Certified correlations of a spin-(½, 3/2, ½) Heisenberg strip with three sites, one triangle and three squares per cell

Each cell n ∈ ℤ has spins aₙ, bₙ and cₙ of lengths ½, 3/2 and ½ (ħ = 1), and

H = Σₙ [aₙ·bₙ + aₙ·cₙ + cₙ·aₙ₊₁ + aₙ·bₙ₊₁ + bₙ·aₙ₊₁ + cₙ·cₙ₊₁].

Bound the mean of O = aₙ·bₙ₊₁, averaged over n, in every ground state, and then other correlations.

Bounds, including those on probabilities, are rounded outwards (lower ones down, upper ones up). Widths and probabilities come from the printed bounds.

The spectrum of O runs from −1.25 to 0.75. A matrix-product state of bond dimension χ = 48 has energy at most U = −3.2209 per cell. A ground state of H is a trial state for H + tΣₙO, so if that operator's energy is at least L(t), then t⟨O⟩ ≥ L(t) − U.

For t = −1, that operator is the sum of the translates of

K = a₂·b₂ + a₂·c₂ + c₁·a₂ + b₁·a₂ + c₁·c₂.

The cluster also holds a₁, which this operator leaves free but the sectors count. The lowest sectors of K begin at −2.25 for total spin 1, −2.75 for 2, −2.75 for 3 and −2.25 for 4. So ⟨O⟩ ≤ (−2.75 + 3.2209)/(−1) ≤ −0.470.

Averaged over translations, any state's density matrix on the consecutive sites a₁, b₁, c₁, a₂, b₂, c₂, a₃, b₃, c₃ (written a₁…c₃) has equal marginals on its first and last six spins. Minimizing the energy over all such matrices, at round values of t picked with hindsight from the optimization below, gives:

t | L(t) | ⟨O⟩
−2 | −2.693 | ≤ −0.263
−1 | −2.551 | ≤ −0.669
−0.5 | −2.902 | ≤ −0.637
0.5 | −3.806 | ≥ −1.171
1 | −4.319 | ≥ −1.099
2 | −5.413 | ≥ −1.097

With t optimized for each side, and shown rounded, the interval closes as follows. Each row rests on separate certificates, which are not printed. At infinite t, H drops out, which leaves a bound on O alone, such as an end of its spectrum. Widths are fractions of the operator's spectral range.

best cluster tried of each length, by L(0) | L(0) | best t (lower, upper) | ⟨O⟩ | width | time
a₁…c₂ | −3.838 | ∞, −1.089 | −1.25 to −0.492 | 38% | 0.2 s
b₁…b₃ | −3.50001 | 3.2, −1.137 | −1.188 to −0.493 | 35% | 0.4 s
b₁…c₃ | −3.340 | 1.4706, −0.838 | −1.102 to −0.657 | 22% | 1 s
a₁…c₃ | −3.331 | 1.4103, −0.827 | −1.090 to −0.677 | 21% | 4 s

Without any U, a₁…c₃ allows −1.25 to 0.75; with U = −2.62499 (χ = 1), −1.244 to −0.165; with U = −2.932 (χ = 2), −1.203 to −0.402; with U = −3.127 (χ = 4), −1.142 to −0.576; with U = −3.209 (χ = 8), −1.099 to −0.663.

The same method bounds other means. The last two columns, from the density matrix that gives L(0) and from the trial state, are uncertified.

operator | spectral range | proved on a₁…c₃ | width | at L(0) | trial state
aₙ·bₙ | 2 | −1.094 to −0.664 | 22% | −0.911 | −0.908
aₙ·cₙ | 1 | −0.209 to 0.049 | 26% | −0.079 | −0.078
aₙ·bₙ₊₁ | 2 | −1.090 to −0.677 | 21% | −0.911 | −0.889
cₙ·cₙ₊₁ | 1 | −0.501 to −0.200 | 30% | −0.439 | −0.379
bₙ·cₙ | 2 | −0.163 to 0.472 | 32% | 0.213 | 0.184
aₙ·aₙ₊₁ | 1 | 0.160 to 0.25 | 9.0% | 0.247 | 0.226
bₙ·bₙ₊₁ | 6 | 1.761 to 2.25 | 8.2% | 2.249 | 2.182
bₙ·cₙ₊₁ | 2 | −0.175 to 0.488 | 33% | 0.212 | 0.173
cₙ·aₙ₊₂ | 1 | −0.259 to 0.095 | 35% | −0.047 | −0.042

These averages over n have consequences. The spins aₙ and bₙ add up to 1 with mean probability 70.7 to 92.2%. The spins aₙ and bₙ₊₁ add up to 1 with mean probability 71.3 to 92.0%. The signs of ⟨aₙ·cₙ⟩, ⟨bₙ·cₙ⟩, ⟨bₙ·cₙ₊₁⟩ and ⟨cₙ·aₙ₊₂⟩ stay open.